The order of the low levels of LiHe₂⁵⁺ (isosceles triangle with apex angle 90°, R = 0.6 bohr)

Two electrons move in the continuum around fixed nuclei: Li and He(2) are each a distance R from He(1), at an angle of 90°, where R = 0.6. In atomic units Ĥ = h₁ + h₂ + 1/r₁₂, with h = −∇²/2 − 3/r_Li − 2/r_He(1) − 2/r_He(2). Energies omit the nuclear repulsion, 4/0.6 + 6/0.6 + 6/0.8485 ≈ 23.738. The point group is Cs, with Li at (0.38, 0, 0), He(1) at (−0.15, −0.27, 0) and He(2) at (−0.42, 0.27, 0). Levels are numbered 1¹A′, 2¹A′, … in each sector. How much of their order can be proved?

Bounds are rounded outwards (lower ones down, upper ones up). Gaps come from the printed numbers.

The states of h below −1.15 are counted by the eigenvalues above 1 of its Birman–Schwinger kernel. Expanding that in 1950 Sturmians, with a bound on the rest, shows that eigenvalue number 31 is at most 0.954, so there are only 30: 20×a′ + 10×a″. Gaussian orbitals |i⟩ approximate those, and 7×a′ + 3×a″ more allow for correlation. Bounds on their residuals prove h ≥ Σ eᵢ|i⟩⟨i| − 1.15(1 − P), where P projects on all 40. These are the main ones used below, with their radius about the centre of charge, their mean inverse distance from each kind of centre (which shows where they sit) and their e:

orbital | √⟨r²⟩ | ⟨1/r_Li⟩ | ⟨1/r_He(1)⟩ | ⟨1/r_He(2)⟩ | e
1a′ | 0.532 | 2.67 | 2.29 | 1.68 | −10.957
2a′ | 0.756 | 2.03 | 1.62 | 2.01 | −6.940
3a′ | 0.892 | 1.29 | 1.70 | 1.42 | −5.476
1a″ | 1.01 | 1.19 | 1.21 | 1.10 | −4.809
4a′ | 1.4 | 1.00 | 0.99 | 0.83 | −3.949
5a′ | 1.5 | 0.94 | 0.88 | 0.94 | −2.996

Without repulsion a configuration has its bare energy, the sum of its e. A state with an electron outside P is only known to lie above −10.957 − 1.15 = −12.107, a ceiling on every bound from these orbitals. Bazley's projection restores part of the repulsion: by Cauchy–Schwarz, 1/r₁₂ is at least the operator that is (Q r₁₂ Q)⁻¹ on a set Q of configurations and 0 elsewhere, so that replacement lowers every level. Here Q holds all 1600 products, and the true Ĥ in the same space gives upper bounds (28 s). Each gap is relative to the level's distance below the one-electron ion at −10.950.

level | leading configuration (uncertified) | its bare energy | lower | upper | gap
1¹A′ | (1a′)² 98% | −10.957 − 10.957 = −21.914 | −20.170 | −20.051 | 1.3%
1³A′ | 1a′ 2a′ over 99% | −10.957 − 6.940 = −17.897 | −16.777 | −16.743 | 0.59%
2¹A′ | 1a′ 2a′ 97% | −10.957 − 6.940 = −17.897 | −16.247 | −16.103 | 2.8%
2³A′ | 1a′ 3a′ 99% | −10.957 − 5.476 = −16.433 | −15.366 | −15.338 | 0.64%
3¹A′ | 1a′ 3a′ 96% | −10.957 − 5.476 = −16.433 | −15.094 | −15.011 | 2.0%
1³A″ | 1a′ 1a″ 99% | −10.957 − 4.809 = −15.766 | −14.767 | −14.742 | 0.66%
1¹A″ | 1a′ 1a″ 97% | −10.957 − 4.809 = −15.766 | −14.601 | −14.539 | 1.7%
3³A′ | 1a′ 4a′ 98% | −10.957 − 3.949 = −14.906 | −14.122 | −14.103 | 0.60%
4¹A′ | 1a′ 4a′ 96% | −10.957 − 3.949 = −14.906 | −14.014 | −13.963 | 1.7%
4³A′ | 1a′ 5a′ 66% | −10.957 − 2.996 = −13.953 | −13.234 | −13.202 | 1.4%

The same calculation puts every other level at −13.201 or above, so exactly 5·1 + 5·3 = 20 states lie lower, counting each level's spin and spatial degeneracy. The proved order is 1¹A′ < 1³A′ < 2¹A′ < 2³A′ < 3¹A′ < 1³A″ < 1¹A″ < 3³A′ < 4¹A′ < 4³A′.

Separate Temple–Lehmann bounds with correlated Gaussians narrow 1¹A′ to [−20.0582766, −20.0581779], 1³A′ to [−16.746151, −16.745673] and 1³A″ to [−14.745667, −14.744923].

Where one configuration makes up at least half of both a triplet and a singlet of the same symmetry, the best of these enclosures test Hund's rule. The means are those of the pure configuration in each spin:

configuration | levels | ⟨r₁₂⟩ | ⟨1/r₁₂⟩ | singlet − triplet | lower level
1a′ 2a′ | 1³A′, 2¹A′ | 0.990, 0.717 | 1.16, 1.90 | [0.498673, 0.643151] | triplet
1a′ 3a′ | 2³A′, 3¹A′ | 1.04, 0.876 | 1.11, 1.52 | [0.244, 0.355] | triplet
1a′ 1a″ | 1³A″, 1¹A″ | 1.11, 0.988 | 1.05, 1.31 | [0.143923, 0.206667] | triplet
1a′ 4a′ | 3³A′, 4¹A′ | 1.41, 1.38 | 0.824, 1.00 | [0.089, 0.159] | triplet